A particle in a wavy disc with the harmonics 1 and 3

A hard wall follows (ρ cos t, ρ sin t), with ρ = 1 + 0.3 cos t − 0.05 cos 3t. Bound the lowest eigenvalue λ of the continuum −∇² inside.

Bounds, including those on the sums u and v, are rounded outwards (lower ones down, upper ones up). Percentages come from the printed bounds.

The area is 1.04625π, so Faber–Krahn gives λ ≥ 5.527. In polar coordinates, these two sums solve −∇²ψ = k²ψ exactly, for k = 2.32 and 2.4:

u = J₀(2.32r) + 0.71 J₁(2.32r) cos θ + 0.08 J₂(2.32r) cos 2θ − 0.24 J₃(2.32r) cos 3θ
v = J₀(2.4r) + 0.82 J₁(2.4r) cos θ + 0.09 J₂(2.4r) cos 2θ − 0.23 J₃(2.4r) cos 3θ

Along the part of the wall that symmetry doesn't repeat, with each term rounded to three decimals and left out if that gives zero:

t | r | u on the wall | v on the wall
0° | 1.250 | −0.224 + 0.267 + 0.039 − 0.070 = 0.012 | −0.260 + 0.278 + 0.044 − 0.071 = −0.009
15° | 1.254 | −0.228 + 0.255 + 0.034 − 0.050 = 0.011 | −0.264 + 0.265 + 0.038 − 0.051 = −0.012
30° | 1.260 | −0.233 + 0.226 + 0.019 = 0.012 | −0.268 + 0.235 + 0.022 = −0.011
45° | 1.247 | −0.222 + 0.190 + 0.049 = 0.017 | −0.258 + 0.198 + 0.050 = −0.010
60° | 1.200 | −0.178 + 0.147 − 0.019 + 0.065 = 0.015 | −0.217 + 0.157 − 0.022 + 0.066 = −0.016
75° | 1.113 | −0.088 + 0.087 − 0.032 + 0.039 = 0.006 | −0.130 + 0.096 − 0.036 + 0.040 = −0.030
90° | 1.000 | 0.045 − 0.033 = 0.012 | 0.003 − 0.039 = −0.036
105° | 0.887 | 0.191 − 0.105 − 0.025 − 0.023 = 0.038 | 0.150 − 0.120 − 0.030 − 0.024 = −0.024
120° | 0.800 | 0.307 − 0.207 − 0.013 − 0.026 = 0.061 | 0.270 − 0.238 − 0.015 − 0.027 = −0.010
135° | 0.753 | 0.371 − 0.291 − 0.015 = 0.065 | 0.336 − 0.337 − 0.016 = −0.017
150° | 0.740 | 0.388 − 0.356 + 0.011 = 0.043 | 0.354 − 0.413 + 0.014 = −0.045
165° | 0.746 | 0.381 − 0.397 + 0.020 + 0.015 = 0.019 | 0.346 − 0.460 + 0.024 + 0.016 = −0.074
180° | 0.750 | 0.375 − 0.412 + 0.023 + 0.022 = 0.008 | 0.340 − 0.477 + 0.028 + 0.023 = −0.086

A fine grid with a bound on the second derivative proves u ≥ 0.0059 and v ≤ −0.0089 on the whole wall. As v(0) = 1, a nodal domain of v lies inside, so λ ≤ 2.4² = 5.76. If u were negative somewhere inside, that nodal domain would have the level 2.32², and so by Faber–Krahn an area of at least 1.074π. The area 1.04625π is too small. So u is positive, and by Barta λ ≥ 2.32² = 5.3824, which falls short of the first bound. Linear programs for the coefficients, which must leave a margin for the gaps in the grid, give:

highest order | lower | upper | gap/upper | time
0 | 3.6 | 10.6 | 66% | 0.2 s
1 | 5.11 | 6.00 | 15% | 0.3 s
2 | 5.11 | 6.00 | 15% | 0.3 s
4 | 5.48 | 5.66 | 3.2% | 0.3 s
7 | 5.562 | 5.581 | 0.34% | 0.5 s
11 | 5.5699 | 5.5731 | 0.057% | 0.8 s
17 | 5.5708 | 5.5722 | 0.025% | 1.2 s

The best lower bound, 5.5708, beats Faber–Krahn by 0.79%.